Slowest relaxation of a stirred mixture of 3 species

N particles react by
2A ⇌ A + B, k = 2 forward, 3 back
2A ⇌ A + C, k = 3 forward, 9 back
A + B ⇌ 2B, k = 2 forward, 3 back
A + B ⇌ 2C, k = 3 forward, 18 back
at rates k·nn′/N, or k·n(n − 1)/N for like reactants. Bound the master equation's least nonzero decay rate Δ, over all compositions, as N → ∞.

All bounds are rounded outwards (lower ones down, upper ones up). The percentage width comes from the printed bounds.

Write dp/dt = −Hp/N. Detailed balance holds at A:B:C = 3:2:1, so H is similar to a sum of positive terms hᵢⱼ, one for each pair of particles. Two particles: H = [[10,−3,−9,0,0], [−4,8,0,−6,−36], [−6,0,9,0,0], [0,−2,0,6,0], [0,−3,0,0,36]] on AA,AB,AC,BB,CC; and H = 0 on any other pair. So a pair term has norm at most 39.516.

Upper bounds. The fractions obey a′ = −5a² − 2ab + 9ac + 3b² + 18c², b′ = 2a² − 4ab − 3b² + 18c², c′ = 3a² + 6ab − 9ac − 36c². Near an equilibrium, linear observables are eigenfunctions up to an error of order 1/√N, so each nonzero eigenvalue x of the linearized dynamics is at least Δ. Its matrix is minus the Jacobian. For example, by composition A:B:C,
3:2:1 has [[25,−6,−63], [−4,24,−36], [−21,−18,99]]/6, x(3x² − 74x + 288) = 0, so Δ ≤ (37 − √505)/3 ≤ 4.8426.

Lower bounds. H² sums products of pair terms that coincide (≥ 0), share one particle (T) or are disjoint (R ≥ 0). If T + tR ≥ κH for n particles and some fixed t, averaging over the n-subsets of N particles gives T + tR(n − 3)/(N − 3) ≥ κH(N − 2)/(n − 2). For large N the left side is at most H², so Δ ≥ κ/(n − 2). For n = 3, κ is the least generalized eigenvalue away from the zero mode. On the class of connected states on which H acts:
AAA,AAB,AAC,ABB,ABC,ACC,BBB,BBC,BCC,CCC: H = [[30,−6,−18,0,0,0,0,0,0,0], [−12,26,0,−12,−9,−36,0,0,0,0], [−18,0,28,0,−3,−18,0,0,0,0], [0,−8,0,22,0,0,−18,0,−36,0], [0,−6,−4,0,17,0,0,−6,0,−108], [0,−6,−6,0,0,54,0,0,0,0], [0,0,0,−4,0,0,18,0,0,0], [0,0,0,0,−2,0,0,6,0,0], [0,0,0,−6,0,0,0,0,36,0], [0,0,0,0,−3,0,0,0,0,108]], T = [[798,−228,−702,54,108,432,0,0,0,0], [−456,556,396,−384,−216,−1296,162,54,324,972], [−702,198,792,0,−81,−1134,0,0,0,0], [72,−256,0,428,36,216,−468,0,−504,0], [144,−144,−108,36,360,216,0,−54,0,−8748], [144,−216,−378,54,54,1566,0,0,0,0], [0,24,0,−104,0,0,252,0,72,0], [0,12,0,0,−18,0,0,0,0,0], [0,36,0,−84,0,0,54,0,108,0], [0,18,0,0,−243,0,0,0,0,7776]], κ = −2.827
That proves nothing.

Lower bounds on Δ as n grows. Knabe's version uses only the n-particle gap ε and the pair term's norm, and the other columns are κ/(n − 2):
n | largest matrix | gap ε of H ≥ | Knabe (ε − 39.516)/(n − 2) | t = 0 | t = 1 | t = 100 | seconds
3 | 10 | 5.129 | none | fails (≈ −2.8) | fails (≈ −2.8) | fails (≈ −2.8) | 0.01
4 | 15 | 12.47 | none | fails (≈ −0.50) | 1.66 | 4.14 | 0.02
5 | 21 | 18.02 | none | 1.13 | 2.81 | 4.764 | 0.02
7 | 36 | 27.79 | none | 2.73 | 3.63 | 4.808 | 0.02
10 | 66 | 42.36 | 0.3555 | 3.48 | 4.08 | 4.823 | 0.03
15 | 136 | 66.6 | 2.08 | 3.95 | 4.37 | 4.831 | 0.09
25 | 351 | 115 | 3.28 | 4.29 | 4.57 | 4.8366 | 0.7

So 4.8366 ≤ Δ ≤ 4.8426, a width of 0.12% of the upper bound. A worst state (uncertified) at n = 25, t = 100 has mean composition 49:35:16%, against 50:33:17% for the best equilibrium above.